Frustrating spins 1 on a singly bridged pair of tetrahedra

All 8 sites have spin s = 1. H = Σ J Sᵢ·Sⱼ over 13 bonds:
J = 3 on 1–2, 1–3, 2–4, 3–4, 5–7, 5–8, 6–7, 6–8
J = 2 on 4–5
J = x on 1–4, 2–3, 5–6, 7–8
As x rises from 0, bound the first point x* at which the ground state's total spin changes.

Bounds are rounded outwards (lower ones down, upper ones up), and the intercepts and slopes of the states' lines are rounded up.

Write H = A + xB. For x ≤ 0, Lieb–Mattis applies to the sublattices {1,4,7,8} and {2,3,5,6}, of spins 4×1 = 4 and 4×1 = 4, so S = 0. Let E be the lowest energy with S = 0, and F that of the other 8 sectors. Certified diagonalization (<0.1 s) gives, at x = 0:
S | multiplets | energy ≥ | slope ⟨B⟩ ≤
0 | 91 | −36.706 | 3.965
1 | 232 | −34.561 | 3.944
2 | 280 | −30.892 | 3.957
3 | 238 | −25.420 | 3.930
The 5 sectors left out have energy ≥ −18.504.

Split B into solvable pieces:
  S₁·S₄ ≥ −1×(1 + 1) = −2; likewise S₅·S₆
  S₂·S₃ ≥ −1×(1 + 1) = −2; likewise S₇·S₈
So B ≥ −2×2 − 2×2 = −8. By Weyl, F ≥ −34.561 − 8x while E's state at x = 0 gives E ≤ −36.705 + 3.965x, so x* ≥ 2.144/11.965 ≥ 0.179.

E and F are concave, so they lie above their chords and below their states' lines ⟨A⟩ + x⟨B⟩. The spin holds while one of E's lines is under F's chords, and has changed once one of F's lines is under E's chords.
x = 4: E ≥ −32.7 with line −1.379 − 7.83x, and F ≥ −29.955 (S = 1) with line −2.38 − 6.893x.
  −36.705 + 3.965x minus F's chord is −2.144 at 0 and 9.11 at 4, so x* ≥ 4×2.144/11.254 ≥ 0.76.
x = 2: E ≥ −28.813 with line −36.654 + 3.921x, and F ≥ −26.76 (S = 1) with line −34.397 + 3.819x.
  [0, 2] is safe: at worst, at 2, −28.812 < −26.760.
  −36.654 + 3.921x minus F's chord is −2.052 at 2 and 8.985 at 4, so x* ≥ 2 + 2×2.052/11.037 ≥ 2.37.
x = 3: E ≥ −24.918 with line −1.75 − 7.722x, and F ≥ −23.082 (S = 1) with line −2.539 − 6.847x.
  [2, 3] is safe: at worst, where two of E's lines meet at 34.904/11.643, −24.899 < −23.090.
  [3, 4] is safe: at worst, at 3, −24.916 < −23.082.

So S = 0 for every x up to 4, and x* is larger, if it exists. Classical spins start to cant near 3.00. Further diagonalization finds a ground state with S = 0 at x = 6, 10 and 20.